Where Temple's bound loses for ¹A₁g, ³A₁g and ³T₁u in BeH₆⁸⁺ (centred octahedron, R = 2.5 bohr)

Two electrons move in the continuum around fixed nuclei: H(1) and H(2) are the poles of a regular octahedron and H(3), H(4), H(5) and H(6) go round its equator, all at a distance R from Be at its centre, where R = 2.5. In atomic units Ĥ = h₁ + h₂ + 1/r₁₂, with h = −∇²/2 − 4/r_Be − 1/r_H(1) − 1/r_H(2) − 1/r_H(3) − 1/r_H(4) − 1/r_H(5) − 1/r_H(6). Energies omit the nuclear repulsion, 6·4/2.5 + 12·1/3.536 + 3·1/5 ≈ 13.594. The point group is Oh, with Be at (0, 0, 0) and H(1) at (0, 2.50, 0) and the others placed by symmetry. In each of the sectors ¹A₁g (totally symmetric), ³A₁g and ³T₁u (transforming like z), the levels are E₀ ≤ E₁ ≤ …, with each multiplet counted once. How is a trial function's residual spread over kinetic energy, and what does weighting it gain?

Bounds are rounded outwards (lower ones and ρ down, upper ones up), and gaps and percentages come from the printed numbers. Gaps, w and w·m are rounded up, and shares of ‖r‖² down.

Certified lower bounds on the levels of h include −10.402 (1a₁g), −4.404 (2a₁g), −4.404 (1t₁u), −3.143 (2t₁u), −3.019 (3a₁g) and −2.547 (3t₁u). Their sums bound the levels of Ĥ, as the repulsion is positive. Bazley's projection, 1/r₁₂ ≥ (Q r₁₂ Q)⁻¹ with Q spanned by the pairs of 30 orbitals, restores part of it:

sector | some low configurations without repulsion | Bazley's E₀ ≥ | Bazley's E₁ ≥
¹A₁g | (1a₁g)² −20.804, 1a₁g 2a₁g −14.806, 1a₁g 3a₁g −13.421 | −18.684 | −14.013
³A₁g | 1a₁g 2a₁g −14.806, 1a₁g 3a₁g −13.421 | −14.102 | −12.915
³T₁u | 1a₁g 1t₁u −14.806, 1a₁g 2t₁u −13.545, 1a₁g 3t₁u −12.949 | −13.987 | −13.010

For a normalized ψ of K symmetrized correlated Gaussians, λ = ⟨Ĥ⟩ is an upper bound and r = (Ĥ − λ)ψ is the residual. If λ < ρ ≤ E₁, then (Ĥ − E₀)(Ĥ − ρ) ≥ 0, which gives Temple's E₀ ≥ λ − ‖r‖²/(ρ − λ). Even with half its kinetic energy, h is certified to stay above −24. So with T the electrons' kinetic energy and any s > 0, Ĥ + c ≥ (T + s)/2 for c = 48 + s/2. Dividing the product by Ĥ + c discounts the residual's short wavelengths, and gives the weighted bound E₀ ≥ λ − μ(ρ + c)/(ρ − λ) for a certified μ ≥ 2⟨r|(T + s)⁻¹|r⟩. Both norms are rounded up far enough to cover the rounding of λ.

Both norms come from m(t) = ⟨r|exp(−tT)|r⟩, in which kinetic energies above about 1/t are damped: ‖r‖² = m(0), and μ must be at least 2∫exp(−st)m(t)dt over t > 0. That integrand is convex, so trapezoids overestimate it, and any μ ≥ Σ w·m will do. The weight w is exp(−st) times the lengths of the intervals beside t, with 2/s for the unbounded one. Each sector's first table has m for several bases, and that sum for the largest, all rounded up. Its second compares some smaller bases' gaps with their error, estimated by the height δ of their λ above the best one.

¹A₁g has ρ = −14.013, s = 10 and c = 53:

t | m, K = 4 | m, K = 16 | m, K = 64 | w | w·m
0 | 83.3 | 14.6 | 1.56 | 2.00×10⁻⁷ | 3.12×10⁻⁷
2×10⁻⁷ | not computed | not computed | 0.259 | 1.00×10⁻⁶ | 2.59×10⁻⁷
1×10⁻⁶ | not computed | not computed | 0.0583 | 4.80×10⁻⁶ | 2.80×10⁻⁷
5×10⁻⁶ | not computed | 5.83 | 0.0130 | 1.90×10⁻⁵ | 2.47×10⁻⁷
2×10⁻⁵ | not computed | 2.22 | 0.00369 | 9.50×10⁻⁵ | 3.51×10⁻⁷
0.0001 | 48.2 | 0.509 | 0.000932 | 0.000480 | 4.48×10⁻⁷
0.0005 | 22.6 | 0.134 | 0.000204 | 0.00190 | 3.88×10⁻⁷
0.002 | 5.99 | 0.0369 | 4.51×10⁻⁵ | 0.00932 | 4.21×10⁻⁷
0.01 | 1.16 | 0.00568 | 6.25×10⁻⁶ | 0.0435 | 2.72×10⁻⁷
0.05 | 0.140 | 0.000701 | 5.77×10⁻⁷ | 0.116 | 6.70×10⁻⁸
0.2 | 0.0144 | 0.000127 | 4.68×10⁻⁸ | 0.0474 | 2.22×10⁻⁹

The sum is at most 3.05×10⁻⁶. With μ = 3.05×10⁻⁶ and λ = −18.4555821 the gap is 3.05×10⁻⁶·38.987/4.4425821 ≤ 0.0000268, against Temple's 1.56/4.4425821 ≤ 0.352. So E₀ ∈ [−18.4556089, −18.4555821].

K | λ | δ | ‖r‖² | μ | Temple gap/δ | weighted gap/δ
1 | −17.054 | 1.40 | 135 | 2.50 | 32 | 23
2 | −18.118 | 0.338 | 119 | 0.709 | 86 | 20
4 | −18.366 | 0.0896 | 83.3 | 0.198 | 214 | 20

³A₁g has ρ = −12.915, s = 10 and c = 53:

t | m, K = 4 | m, K = 16 | m, K = 64 | w | w·m
0 | 35.9 | 13.0 | 1.52 | 1.00×10⁻⁶ | 1.52×10⁻⁶
1×10⁻⁶ | not computed | not computed | 0.105 | 5.00×10⁻⁶ | 5.25×10⁻⁷
5×10⁻⁶ | not computed | not computed | 0.0279 | 1.90×10⁻⁵ | 5.31×10⁻⁷
2×10⁻⁵ | not computed | 3.38 | 0.00989 | 9.50×10⁻⁵ | 9.40×10⁻⁷
0.0001 | 13.8 | 0.734 | 0.00295 | 0.000480 | 1.42×10⁻⁶
0.0005 | 3.54 | 0.231 | 0.000782 | 0.00190 | 1.49×10⁻⁶
0.002 | 0.747 | 0.0741 | 0.000238 | 0.00932 | 2.22×10⁻⁶
0.01 | 0.243 | 0.0168 | 5.03×10⁻⁵ | 0.0435 | 2.19×10⁻⁶
0.05 | 0.0657 | 0.00273 | 8.46×10⁻⁶ | 0.116 | 9.82×10⁻⁷
0.2 | 0.0135 | 0.000481 | 1.15×10⁻⁶ | 0.0474 | 5.46×10⁻⁸

The sum is at most 1.19×10⁻⁵. With μ = 1.19×10⁻⁵ and λ = −14.093481 the gap is 1.19×10⁻⁵·40.085/1.178481 ≤ 0.000405, against Temple's 1.52/1.178481 ≤ 1.29. So E₀ ∈ [−14.093886, −14.093481].

K | λ | δ | ‖r‖² | μ | Temple gap/δ | weighted gap/δ
2 | −13.859 | 0.234 | 77.8 | 0.492 | 352 | 89
4 | −14.062 | 0.0315 | 35.9 | 0.0429 | 994 | 48
16 | −14.0921 | 0.00138 | 13.0 | 0.00314 | 8003 | 77

³T₁u has ρ = −13.01, s = 10 and c = 53:

t | m, K = 4 | m, K = 16 | m, K = 64 | w | w·m
0 | 51.9 | 12.9 | 2.40 | 1.00×10⁻⁶ | 2.40×10⁻⁶
1×10⁻⁶ | not computed | not computed | 0.544 | 5.00×10⁻⁶ | 2.72×10⁻⁶
5×10⁻⁶ | not computed | not computed | 0.150 | 1.90×10⁻⁵ | 2.85×10⁻⁶
2×10⁻⁵ | not computed | 4.01 | 0.0553 | 9.50×10⁻⁵ | 5.26×10⁻⁶
0.0001 | 31.9 | 1.24 | 0.0169 | 0.000480 | 8.12×10⁻⁶
0.0005 | 16.0 | 0.436 | 0.00471 | 0.00190 | 8.95×10⁻⁶
0.002 | 4.44 | 0.174 | 0.00143 | 0.00932 | 1.34×10⁻⁵
0.01 | 0.886 | 0.0413 | 0.000310 | 0.0435 | 1.35×10⁻⁵
0.05 | 0.181 | 0.00652 | 5.25×10⁻⁵ | 0.116 | 6.09×10⁻⁶
0.2 | 0.0368 | 0.00122 | 9.04×10⁻⁶ | 0.0474 | 4.29×10⁻⁷

The sum is at most 6.38×10⁻⁵. With μ = 6.38×10⁻⁵ and λ = −13.97464 the gap is 6.38×10⁻⁵·39.99/0.96464 ≤ 0.00265, against Temple's 2.40/0.96464 ≤ 2.49. So E₀ ∈ [−13.97729, −13.97464].

K | λ | δ | ‖r‖² | μ | Temple gap/δ | weighted gap/δ
2 | −13.641 | 0.334 | 72.3 | 0.532 | 343 | 101
4 | −13.883 | 0.0916 | 51.9 | 0.154 | 649 | 77
8 | −13.953 | 0.0216 | 26.2 | 0.0335 | 1286 | 66

At most 2.72 m(t) of ‖r‖² can lie at kinetic energies T < 1/t, so the rest lies higher. That share is shown for the largest basis, using a lower bound on its ‖r‖². The table also gives the factors by which the error and the two norms fall as K grows, and the enclosure's width relative to the ionization energy (the ion's ground energy, from a separate trial function, less this level's upper bound: −10.400 + 18.455 = 8.055 for ¹A₁g, −10.400 + 14.093 = 3.693 for ³A₁g, −10.400 + 13.974 = 3.574 for ³T₁u).

sector | share of ‖r‖² | K | δ falls by | μ by | ‖r‖² by | width | seconds for the largest basis
¹A₁g | 1 − 2.72·0.0583/1.55 ≥ 89% at T > 1000000 | 1 → 4 | 16 | 13 | 1.6 | 0.00033% | 140
³A₁g | 1 − 2.72·0.105/1.51 ≥ 81% at T > 1000000 | 2 → 16 | 170 | 157 | 6.0 | 0.011% | 120
³T₁u | 1 − 2.72·0.150/2.39 ≥ 82% at T > 200000 | 2 → 8 | 15 | 16 | 2.8 | 0.074% | 45